A waveguide of width 4 with one bulge

x | 0 | 3 | 6 | 9 | 15 | 19 | 21 | 24 | 27
ceiling | 4 | 3 | 5 | 5 | 4 | 6 | 6 | 6 | 1
floor | 0 | −2 | −1 | −2 | −3 | −2 | −1 | −1 | −3

Two hard walls run straight between these heights, and level beyond them. Bound the eigenvalues λₙ of −∇² below the continuum.

Bounds are rounded outwards (lower ones down, upper ones up), and all levels with the potential V are rounded down. Gaps and percentages come from the printed numbers, and those over 300% keep two significant digits.

The continuum's edge is π²/16 = 0.6168503. A cross-section of width w costs at least V = π²/w², so the lowest level of −f″ + Vf is a lower bound. Trial states f(x) times the local transverse ground state instead see W = V + (π²(a² + ab + b²)/3 + (a − b)²/4)/w², where a and b are the floor's and ceiling's slopes. So every level of −f″ + Wf is an upper bound (Born–Huang).

x | w | a, b | Ww²
0 to 3 | 4 to 5 | −2/3, −1/3 | 34π²/27 + 1/36 = 12.46
3 to 6 | 5 to 6 | 1/3, 2/3 | 34π²/27 + 1/36 = 12.46
6 to 9 | 6 to 7 | −1/3, 0 | 28π²/27 + 1/36 = 10.26
9 to 15 | 7 | −1/6, −1/6 | 37π²/36 = 10.14
15 to 19 | 7 to 8 | 1/4, 1/2 | 55π²/48 + 1/64 = 11.32
19 to 21 | 8 to 7 | 1/2, 0 | 13π²/12 + 1/16 = 10.75
21 to 24 | 7 | 0, 0 | π² = 9.870
24 to 27 | 7 to 4 | −2/3, −5/3 | 22π²/9 + 1/4 = 24.38

At the energy edge − κ², the solution that decays on the left starts with f′/f = κ. By Sturm, a level lies lower exactly if f has a node or ends with f′/f < −κ. In unit steps, integrate with each step's least V at κ = 0.65, and with its largest W at κ = 0.62. The integration carries unrounded values.

to x | w there | least V | f′/f | largest W | f′/f
1 | 13/3 | 0.526 | 0.598 | 0.779 | 0.710
2 | 14/3 | 0.453 | 0.539 | 0.663 | 0.670
3 | 5 | 0.395 | 0.483 | 0.572 | 0.609
4 | 16/3 | 0.347 | 0.430 | 0.498 | 0.547
5 | 17/3 | 0.307 | 0.381 | 0.438 | 0.489
6 | 6 | 0.274 | 0.335 | 0.388 | 0.435
7 | 19/3 | 0.246 | 0.290 | 0.285 | 0.341
8 | 20/3 | 0.222 | 0.247 | 0.256 | 0.272
9 | 7 | 0.201 | 0.204 | 0.231 | 0.213
10 | 7 | 0.201 | 0.175 | 0.207 | 0.154
11 | 7 | 0.201 | 0.155 | 0.207 | 0.111
12 | 7 | 0.201 | 0.140 | 0.207 | 0.077
13 | 7 | 0.201 | 0.129 | 0.207 | 0.047
14 | 7 | 0.201 | 0.121 | 0.207 | 0.021
15 | 7 | 0.201 | 0.114 | 0.207 | −0.005
16 | 29/4 | 0.188 | 0.096 | 0.231 | −0.006
17 | 15/2 | 0.175 | 0.071 | 0.215 | −0.023
18 | 31/4 | 0.164 | 0.038 | 0.201 | −0.056
19 | 8 | 0.154 | −0.003 | 0.189 | −0.107
20 | 15/2 | 0.154 | −0.044 | 0.191 | −0.167
21 | 7 | 0.175 | −0.066 | 0.219 | −0.216
22 | 7 | 0.201 | −0.063 | 0.201 | −0.316
23 | 7 | 0.201 | −0.059 | 0.201 | −0.510
24 | 7 | 0.201 | −0.056 | 0.201 | −1.118
25 | 6 | 0.201 | −0.051 | 0.677 | −32.3
26 | 5 | 0.274 | 0.028 | 0.975 | node
27 | 4 | 0.395 | 0.210 | 1.523 | –

The first ends above −0.65 with no node, so no level is below 0.1943. The second has a node, so λ₁ ≤ 0.2325. These and finer steps give these levels, where with V only the first is a bound:

step | levels with V | with W
1 | 0.2023, 0.2621, 0.3400, 0.4282, 0.5272, 0.61523 | 0.2312, 0.2969, 0.4055, 0.5293
1/4 | 0.2062, 0.2670, 0.3488, 0.4398, 0.5410 | 0.2271, 0.2909, 0.3969, 0.5168
1/32 | 0.2073, 0.2685, 0.3515, 0.4434, 0.5453 | 0.2259, 0.2894, 0.3945, 0.5134

Cutting off a lead 1.5 widths down with a Robin wall of coefficient κ leaves a tail that costs at least its threshold minus κ². So λₙ is at least the smaller of that and the cut region's n-th level, which finite elements bound by Lehmann–Goerisch. The same functions, with tails that decay at the rate κ, give upper bounds. Binding is the edge minus the upper bound.

n | κ | lower | upper | binding/edge | gap/binding
1 | 0.6288 | 0.221332 | 0.221333 | 64.1% | 0.00025%
2 | 0.5773 | 0.283434 | 0.283435 | 54.1% | 0.00030%
3 | 0.4888 | 0.377870 | 0.377872 | 38.7% | 0.00084%
4 | 0.3549 | 0.490806 | 0.490809 | 20.4% | 0.0024%
5 | 0.136 | 0.598336 | 0.598343 | 3.00% | 0.038%

Neumann cuts at x = 0 and 27 leave level 6 at or above 0.6890, so exactly five levels lie below the edge. Of the binding energies of the first five, in steps of 1/32, V gives 104%, 104%, 111%, 138% and 390%, and W gives 99%, 98%, 93%, 82% and nothing.